Bounds on BHeH⁶⁺ (isosceles triangle with apex angle 90°, R = 1 bohr) carried over from other molecules

Two electrons move in the continuum around fixed nuclei: He and H are each a distance R from B, at an angle of 90°, where R = 1. In atomic units Ĥ = h₁ + h₂ + 1/r₁₂, with h = −∇²/2 − 2/r_He − 5/r_B − 1/r_H. Energies omit the nuclear repulsion, 5/1 + 10/1 + 2/1.414 ≈ 16.414. The point group is Cs, with He at (0.76, 0, 0), B at (−0.23, −0.16, 0) and H at (−0.39, 0.82, 0). How well do certified results for other charges and sizes bound the energy E of its lowest singlet and triplet, with no new integral?

Bounds are rounded outwards (lower ones down, upper ones up), with L/κ and its weighted sum rounded down. Percentages come from the printed numbers.

Let another molecule have the certified lower bound L, and fit on some of these centres when enlarged κ times. Scaling gives κT − ΣZ/r + 1/r₁₂ ≥ L/κ with its charges Z, where T is the kinetic energy. From a library of solved molecules of comparable charge and size, a linear program picks some, with weights w that use no more repulsion than Ĥ has (Σw ≤ 1), and leave a share t = 1 − Σwκ ≥ 0 of T. If charges totalling z are missing once w is rounded down, they and tT are bounded like a hydrogenic atom, which costs z²/t for singlets and 5z²/(8t) for triplets. Then E is at least Σ wL/κ less that cost. Each row names a molecule, its charges and the centres that it is put on, and κ is the first two centres' distance here over that in the molecule (rounded up if irrational). The linear program is run with molecules of up to two and then three centres, and a run is left out if it closes under a tenth of the remaining gap to the direct upper bound below.

singlets of diatomics | L | κ | Z at He | Z at B | Z at H | L/κ | w
BLi⁶⁺ (5, 3) on B, He | −28.180 | 1/1 = 1 | 3 | 5 | 0 | −28.180 | 2/3
BLi⁶⁺ (5, 3) on B, H | −28.180 | 1/1 = 1 | 0 | 5 | 3 | −28.180 | 1/3
weighted sum |  | 1 | 2 | 5 | 1 | −28.1800 | 1

No charge is missing, so E ≥ −28.1800. From above, the library's best singlet trial function for this shape, that of BH₂⁵⁺ (1, 5, 1) on He, B, H, with κ = 1, has T ≤ 21.987, 1/r₁₂ ≤ 2.810 and Σ1/r ≥ 2.021 at He/H and 9.360 at B, so E ≤ 21.987 + (2.810 − 3·2.021 − 5·9.360) ≤ −28.066.

triplets of diatomics | L | κ | Z at He | Z at B | Z at H | L/κ | w
BLi⁶⁺ (5, 3) on B, He | −23.838 | 1/1 = 1 | 3 | 5 | 0 | −23.838 | 2/3
BLi⁶⁺ (5, 3) on B, H | −23.838 | 1/1 = 1 | 0 | 5 | 3 | −23.838 | 1/3
weighted sum |  | 1 | 2 | 5 | 1 | −23.8380 | 1

No charge is missing, so E ≥ −23.8380.

triplets of up to three centres | L | κ | Z at He | Z at B | Z at H | L/κ | w
BeHe₂⁶⁺ (2, 4, 2) on He, B, H | −15.784 | 1/1.5 = 2/3 | 2 | 4 | 2 | −23.676 | 0.225
BeHe₂⁶⁺ (2, 4, 2) on He, B, H | −18.096 | 1/1 = 1 | 2 | 4 | 2 | −18.096 | 0.025
CHeH⁷⁺ (2, 6, 1) on He, B, H | −30.045 | 1/0.8 = 1.25 | 2 | 6 | 1 | −24.036 | 0.5
BeHe⁴⁺ (4, 2) on B, He | −13.829 | 1/1.25 = 0.8 | 2 | 4 | 0 | −17.287 | 0.25
weighted sum |  | 1 | 2 | 5 | 1 | −22.1193 | 1

No charge is missing, so E ≥ −22.1193. From above, the library's best triplet trial function for this shape, that of CHeH⁷⁺ (2, 6, 1) on He, B, H, with κ = 1.25, has T ≤ 23.671, 1/r₁₂ ≤ 1.308 and Σ1/r ≥ 3.789 at He, 7.527 at B and 2.279 at H, so E ≤ 23.671/1.25² + (1.308 − 2·3.789 − 5·7.527 − 2.279)/1.25 ≤ −21.797.

Solving this system directly shows the losses. In brackets is each bound's distance from the direct upper bound, relative to the ionization energy (the ion's ground energy, from a separate trial function, less this level's upper bound: −15.521 + 28.088 = 12.567 for ¹A′, −15.521 + 21.869 = 6.348 for ³A′):

spin | direct enclosure | direct, without electron repulsion | carried lower bounds | carried upper bound
singlet | [−28.0889431, −28.0888447] | −31.072 (24%) | −28.1800 (0.73%) | −28.066 (0.18%)
triplet | [−21.870529, −21.869678] | −22.983 (18%) | −23.8380 (31%), −22.1193 (3.9%) | −21.797 (1.1%)

The carried bounds alone put the triplet at least 5.9467 above the singlet.